The ground-state spin of spins 1 and 2 on a tetrakis hexahedron

Sites 1, 3, 5, 8, 11, 13 have spin s = 2; sites 2, 4, 6, 7, 9, 10, 12, 14 have spin s = 1. H = Σ J Sᵢ·Sⱼ over 36 bonds:
J = 2 on the path 1–2–…–6, the path 10–11–…–14, 1–4, 1–6, 1–7, 2–13, 3–10, 3–12, 5–9, 5–10, 6–8, 7–8, 7–13, 8–9, 8–14, 9–11, 11–14
J = 1 on 2–4, 2–7, 2–12, 4–6, 4–10, 6–7, 6–9, 7–14, 9–10, 9–14, 10–12, 12–14
Without diagonalizing, which total spin from 0 to 20 has the least energy E(S)? M is the total Sᶻ.

Bounds, including those in the coupled state's steps, are rounded outwards (lower ones down, upper ones up). Differences and the percentage come from the printed bounds.

Lieb–Mattis fails on the loop 1–2–4–1, with its 3 antiferromagnetic bonds. A best collinear state turns 2, 4, 6, 7, 9, 10, 12, 14 down and frustrates 12 bonds, for an energy −108 + 2×12 = −84 and |M| = 4.

S(A) sums the spins on the sites A, and a ⊗ b → c gives the sizes of two spins and of their sum. In a coupled state Sᵢ acts as gᵢS(A) (projection theorem), with g = 1 at first. Joining A to B adds the energy K times the product S(A)·S(B), where K = Σ J gᵢgⱼ over the bonds between them:
  Align S(2,7,12,14) to 4: g = 1/4, inner bonds 4×1×1 = 4.
  Align S(3,5,11) to 6: g = 1/3.
  Align S(6,9) to 2: g = 1/2, inner bonds 1×1 = 1.
  S(3,5,11) with S₁₀, 6 ⊗ 1 → 5: product (30 − 42 − 2)/2 = −7, K = 3×2×(1/3) = 2, energy −14; g scales by (42 − 7)/30 = 7/6 and −1/6.
  S₁ with S(3,5,10,11), 2 ⊗ 5 → 7: product (56 − 6 − 30)/2 = 10, K = 0, energy 0; g scales by (6 + 10)/56 = 2/7 and 5/7.
  S(1,3,5,10,11) with S₄, 7 ⊗ 1 → 6: product (42 − 56 − 2)/2 = −8, K = 2×(2/7) + 2×2×(5/18) + 1×(−5/42) = 197/126, energy −788/63; g scales by (56 − 8)/42 = 8/7 and −1/7.
  S(1,3,4,5,10,11) with S₈, 6 ⊗ 2 → 8: product (72 − 42 − 6)/2 = 12, K = 0, energy 0; g scales by (42 + 12)/72 = 3/4 and 1/4.
  S(1,3,4,5,8,10,11) with S(6,9), 8 ⊗ 2 → 6: product (42 − 72 − 6)/2 = −18, K = 2×(12/49)×(1/2) + 1×(−3/28)×(1/2) + 3×2×(5/21)×(1/2) + 2×2×(1/4)×(1/2) + 1×(−5/49)×(1/2) = 531/392, energy −4779/196; g scales by (72 − 18)/42 = 9/7 and −2/7.
  S(1,3,4,5,6,8,9,10,11) with S₁₃, 6 ⊗ 2 → 8: product (72 − 42 − 6)/2 = 12, K = 0, energy 0; g scales by (42 + 12)/72 = 3/4 and 1/4.
  S(1,3,4,5,6,8,9,10,11,13) with S(2,7,12,14), 8 ⊗ 4 → 4: product (20 − 72 − 20)/2 = −36, K > 1.332407, energy < −47.9666.
So min E ≤ 4 + 1 − 14 − 788/63 − 4779/196 − 47.9666 < −93.857, with S = 4. A matrix-product state certifies E(4) ≤ −98.169. Any sector with a lower bound above that is out.

Split H − (180/17)M into solvable pieces and their symmetry images, whose minima add up to a lower bound. M′ is a piece's own M:
  (1/34) S₂·S(1,3) − (2/17)M′ is least at 1 ⊗ 4 → 3: (1/34)×(−5) − (2/17)×3 = −1/2 [24 images]
  (1/4) S(1,2,4)² − M′ is least at spin 1: (1/4)×2 − 1×1 = −1/2 [24 images]
  (8/17) S(1,3)·S(2,4) − (24/17)M′ is least at 4 ⊗ 2 → 2: (8/17)×(−10) − (24/17)×2 = −128/17 [12 images]
Bonds in several pieces get their full J: 2×1/2 + 2×8/17 + 2×1/34 = 2 on 1–2; 2×1/2 = 1 on 2–4 (and bonds equivalent by symmetry). The pieces' fields total 4×24/17 + 4×1 + 8×2/17 = 180/17 on 1, 3, 5, 8, 11, 13; 3×24/17 + 6×1 + 3×2/17 = 180/17 on 2, 4, 6, 7, 9, 10, 12, 14. Subtract the squares' s(s+1) terms, 60. The sum is −24×1/2 − 24×1/2 − 12×128/17 − 60 = −2964/17, so at M = S, E(S) ≥ −2964/17 + (180/17)S. That reaches −98.169 at S ≈ 7.20, and excludes S ≥ 8.

A moment bound minimizes ⟨H⟩ requiring only ⟨O†O⟩ ≥ 0 for spin polynomials O of a given degree (at degree 3, scalars and vectors on connected sites), and that S² acts as S(S+1) in the moments used. Optimality adds two facts about a sector's lowest state: ⟨[H, Sᵢ·Sⱼ×Sₖ]⟩ = 0, and ⟨[O, [H, O]]⟩ ≥ 0 for O = Σ c Sᵢ·Sⱼ. Certified bounds on E(S) (costs are for S = 4), with a dash where one wasn't run:
S | multiplets | degree 1 (7 moments, <0.1 s) ≥ | degree 2 (145, 0.1 s) ≥ | + optimality (145, 0.3 s) ≥ | + degree 3 (1382, 4 s) ≥ | trial ≤
0 | 258,765 | −113.571 | −78.124 | – | – | –
1 | 737,055 | −125.458 | −82.722 | – | – | –
2 | 1,107,015 | −134.268 | −87.730 | – | – | –
3 | 1,324,735 | −142.001 | −92.991 | −92.928 | −92.521 | −92.108
4 | 1,379,491 | −138.001 | −98.397 | −98.372 | −98.188 | −98.169
5 | 1,292,098 | −133.001 | −93.452 | −93.320 | −92.931 | −92.824
6 | 1,105,206 | −127.001 | −87.254 | – | – | –
7 | 869,607 | −120.001 | −80.005 | – | – | –
The spins not listed are already excluded.

Degree 1 removes none; degree 2 removes S = 0 to 3, 5, 6 and 7. E(4) is enclosed to 0.019 (0.019% of 98.169). So the ground state has S = 4, as the collinear state suggests. The lowest level of another spin lies between −92.931 + 98.169 = 5.238 and −92.824 + 98.188 = 5.364 higher.

Uncertified mean ⟨Sᶻᵢ⟩ at M = S = 4 in the last relaxation (trial state in brackets): 1.68 (1.68) on {1,3,5,8,11,13}, −0.76 (−0.76) on {2,4,6,7,9,10,12,14}.